Six quantum particles joined as a network of 12 bonds: bounds from springs

Six distinguishable particles of mass 1, except that number 6 has mass 2, move in the one-dimensional continuum at zero total momentum. They are bonded along 12, 13, 14, 15, 23, 24, 25, 34, 35, 45, 46, 56, and H = Σpᵢ²/2mᵢ + Σ_bonds v(r), with ħ = 1. Bound the ground-state energy E for v = ln r and v = r⁶.

Bounds are rounded outwards (lower ones down, upper ones up), and the constants in their formulas in the safe direction. Percentages come from the printed numbers.

If the kinetic energy is at least Σap², with each p conjugate to its bond, then E is at least the sum of the lowest levels e(a) of ap² + v. The naive split divides each particle's 1/2m equally among its bonds. Any springs kr²/2 on the bonds give a split that wastes nothing: if their ground state has ⟨r²⟩ = (1/2)D on a bond, then a = kD²/2 and p = Σₗ⟨rₗ·r⟩pₗ/⟨r²⟩ (optimized Hall–Post). In the tables D, a and e are rounded down in turn, and sums count each bond of a row. For k = 1 the normal modes' z = ω² solve (z − 5)²(z − 6)(z² − 7z + 7) = 0, and are 1.21, 5, 5, 5.79, 6, so Σω = ΣD ≈ 10.43.
bonds | naive a | D | a
12, 13, 23 | 1/8 + 1/8 = 1/4 | 0.89442 | 0.39999
14, 15, 24, 25, 34, 35 | 1/8 + 1/10 = 9/40 | 0.86573 | 0.37474
45 | 1/10 + 1/10 = 1/5 | 0.81649 | 0.33332
46, 56 | 1/10 + 1/8 = 9/40 | 0.86668 | 0.37556

For v = ln r, scaling gives e(a) ≥ −0.529838 + (ln a)/2. The best springs obey k ∝ 1/D, solved by iteration (0.04 s) and rounded.
bond | naive e | e at k = 1 | tuned k | D | a | e
12 (×3) | −1.2230 | −0.9880 | 0.89 | 0.93968 | 0.39293 | −0.9969
14 (×6) | −1.2757 | −1.0206 | 0.93 | 0.89918 | 0.37596 | −1.0190
45 | −1.3346 | −1.0792 | 1 | 0.83624 | 0.34964 | −1.0553
46 (×2) | −1.2757 | −1.0196 | 0.93 | 0.89610 | 0.37339 | −1.0225
Summing over bonds gives E ≥ −15.2092 (naive), −12.2060 (k = 1) and −12.2050 (tuned k). Parabolas α + 5.73 kr²/2 that touch v lie above it, so envelope theory gives Σα + (1/2)Σω ≤ −16.0092 + 5.0148 × √5.73, and E ≤ −4.0050. A Gaussian with variances sD has ⟨H⟩ ≤ 1.2537/s + 6 ln s − 8.2334, so E ≤ −11.6273 at s = 0.209. Write it as exp(−ρ²/4s). Any function of this hyperradius ρ sees at most −1.0030∇² + 12 ln ρ − 16.611 in 5 dimensions, the operator that reproduces those terms, so E ≤ −11.8087. A sum of 50 Gaussians reaches −11.9124 (13 s).
Thus −12.2050 ≤ E ≤ −11.9124. Relative to ⟨T⟩ = 6, the three splits fall short by 55%, 4.9% and 4.9%, and the envelope misses by 132%. Tuning the springs closes under 1% of the gap left at k = 1.

For v = r⁶, scaling gives e(a) ≥ 1.1448 a^(3/4). The best springs obey k ∝ D², solved by iteration (0.05 s) and rounded.
bond | naive e | e at k = 1 | tuned k | D | a | e
12 (×3) | 0.4047 | 0.57579 | 1 | 0.90166 | 0.40649 | 0.58279
14 (×6) | 0.3739 | 0.54831 | 0.96 | 0.88280 | 0.37408 | 0.54758
45 | 0.3423 | 0.50219 | 0.88 | 0.84515 | 0.31428 | 0.48052
46 (×2) | 0.3739 | 0.54921 | 0.96 | 0.88750 | 0.37807 | 0.55196
Summing over bonds gives E ≥ 4.5476 (naive), 6.61784 (k = 1) and 6.61829 (tuned k). Parabolas α + 1.1 kr²/2 that touch v lie below it, so envelope theory gives Σα + (1/2)Σω ≥ −1.7820 + 5.1188 × √1.1, and E ≥ 3.5866. A Gaussian with variances sD has ⟨H⟩ ≤ 1.2798/s + 124.94 s³, so E ≤ 7.0592 at s = 0.242. Functions of its hyperradius see at most −1.0239∇² + 0.39664 ρ⁶ in 5 dimensions, so E ≤ 6.8383. A sum of 50 Gaussians reaches 6.7865 (2.2 s).
Thus 6.61829 ≤ E ≤ 6.7865. Relative to the best upper bound, the three splits fall short by 33%, 2.5% and 2.5%, and the envelope misses by 47%. Tuning the springs closes under 1% of the gap left at k = 1.